The saturation field of the spin-½ Heisenberg trimerized chain

Each cell n ∈ ℤ has spins aₙ, bₙ and cₙ of length ½ (ħ = 1), and

H = H₀ − h Sᶻ_total, with H₀ = Σₙ [−aₙ·bₙ − bₙ·cₙ + cₙ·aₙ₊₁].

Bracket h_sat, the least h at which the polarized state is a ground state.

Bounds are rounded outwards (lower ones down, upper ones up), but values after ≈ are rounded to the nearest.

The polarized state has ⟨H₀⟩ = −2 × 1/4 + 1/4 = −0.25 per cell. A magnon (one spin lowered by a step) of momentum k costs an eigenvalue of h + T, where the Hermitian matrix T has

T_aa = 0, T_bb = 1, T_cc = 0, T_ab = −0.5, T_ac = 0.5 e^(−ik), T_bc = −0.5.

With u = cos k, det(h + T) = h³ + h² − 0.75h + 0.25u − 0.25. This is h(h + 1.5)(h − 0.5) at k = 0 and (h + 0.5)(h² + 0.5h − 1) at k = π. Over all k, the largest root in h occurs at k = π. Below it a magnon lowers the energy, so h_sat ≥ h₁ = (−1 + √17)/4 ≈ 0.780776.

For each spin let ν = ½ − Sᶻ and β = S⁺. Then, summing the quadratic form over sites, H = const + β†(h + T)β + V, with

V = Σₙ [−ν(aₙ)ν(bₙ) − ν(bₙ)ν(cₙ) + ν(cₙ)ν(aₙ₊₁)].

Magnons attract through ν(aₙ)ν(bₙ) and ν(bₙ)ν(cₙ), so h₁ might not suffice.

From above, H is the sum of the translates of

K = −a₂·b₂ − b₁·c₁ + c₁·a₂ − h[aᶻ₂ + (1/2) (bᶻ₁ + bᶻ₂) + cᶻ₁],

whose polarized state lies below all its states with 1, 2, 3 and 4 magnons beyond h ≈ 0.78078, 0.551, 0.342 and 0.000, so h_sat ≤ 0.78078.

So 0.78077 ≤ h_sat ≤ 0.78078, which is within 0.00001 of h₁.

With coupling g on cₙ·aₙ₊₁, the cluster b₁…a₃ confirms each h₁ as h_sat to 0.00001:

g | h₁ | reached at
0.25 | (−5 + √41)/8 ≈ 0.1754 | k = π
0.5 | (−1 + √3)/2 ≈ 0.3660 | k = π
1.5 | √6/2 ≈ 1.2247 | k = π
2 | (1 + √33)/4 ≈ 1.6861 | k = π
3 | (3 + √57)/4 ≈ 2.6375 | k = π